70 electrons in a three-dimensional parabolic dot

N = 70 electrons have H = Σ½(pᵢ² + rᵢ²) + ΣV(rᵢⱼ) on ℝ³, in oscillator units, with V = 4/r for each of 2415 pair distances r. This is Hooke's atom with ω = 1/16 in atomic units. E is the ground-state energy.

Bounds are rounded outwards (lower ones down, upper ones up), and the constants in the tangent bound in the safe direction. Gaps come from the printed numbers.

Filling shells gives 2 × 1.5 + 6 × 2.5 + 12 × 3.5 + 20 × 4.5 + 30 × 5.5 = 315 for V = 0, of which 313.5 is internal. Keeping fractions x of the internal kinetic energy and y of the trap leaves 313.5√(xy).

Tangent: convexity in r² gives 1/r ≥ 3/(2 × 6.65) − r²/(2 × 6.65³). Over 2415 pairs that uses 70 × 4/6.65³ ≤ 0.952124 of the trap, so E ≥ 1.5 + 313.5√0.047876 + 14490/6.65, at least 2249.04.

Pairs: give them 0.8 of the kinetic energy and 0.99 of the trap, as 1.6p²/70 + 0.99r²/140 + 4/r each. Its levels are certified to be at least 0.9361 if even and 0.9372 if odd, and the Young diagram [2³⁵] allows the most even pairs, (2415 − 1155)/2 = 630. So E ≥ 1.5 + 313.5√(0.2 × 0.01) + 630 × 0.9361 + 1785 × 0.9372 ≥ 2278.16. Giving them everything, as Hall and Post do, yields 2278.75, which is better.

Onsager: centre a countercharge 70 on the centre of mass, ρ = 0, filling a ball of radius 6.6. Its potential is at least 105(1 − ρ²/130.68)/6.6, and its self-energy is 2940/6.6. Spreading each electron in a ball of radius 6.6/∛70 costs at most 0.9∛70/6.6. As field energy is positive, ΣV + 0.973927 × ½Σρᵢ² ≥ 4 × (668.1818 − 39.3395) up to rounding, so E ≥ 1.5 + 313.5√0.026073 + 2515.3692, at least 2567.49.

From above, take the closed-shell determinant at internal frequency Ω. By relative quanta q, with 1/r in units of √(Ω/2π):
q | pairs | ⟨1/r⟩ | product
0 | 13895/128 | 2 | 217.109
1 | 9135/16 | 4/3 | 761.250
2 | 7455/32 | 7/6 | 271.797
3 | 1365/2 | 1 | 682.500
4 | 12285/64 | 11/12 | 175.957
5 | 6615/16 | 5/6 | 344.531
6 | 2695/32 | 25/32 | 65.796
7 | 945/8 | 35/48 | 86.133
8 | 1575/128 | 133/192 | 8.524
The sum is 2613.597, so the energy is 1.5 + 156.75(Ω + 1/Ω) + 4170.697√Ω, and Ω = 0.17 gives E ≤ 2669.83.

Relative to the shift 2669.83 − 315, the gaps are 18% for the tangent, 17% for pairs and 4.3% for Onsager, so 2567.49 ≤ E ≤ 2669.83.

For other N:
N | free | tangent point | tangent bound | radius | Onsager | Ω | upper
35 | 127.5 | 5.3 | 705.85 | 5.3 | 786.57 | 0.22 | 832.70
69 | 309.5 | 6.6 | 2195.81 | 6.6 | 2505.63 | 0.18 | 2606.36
71 | 321.5 | 6.65 | 2302.84 | 6.65 | 2630.54 | 0.17 | 2734.47
140 | 798 | 8.3 | 7149.59 | 8.3 | 8301.76 | 0.14 | 8535.75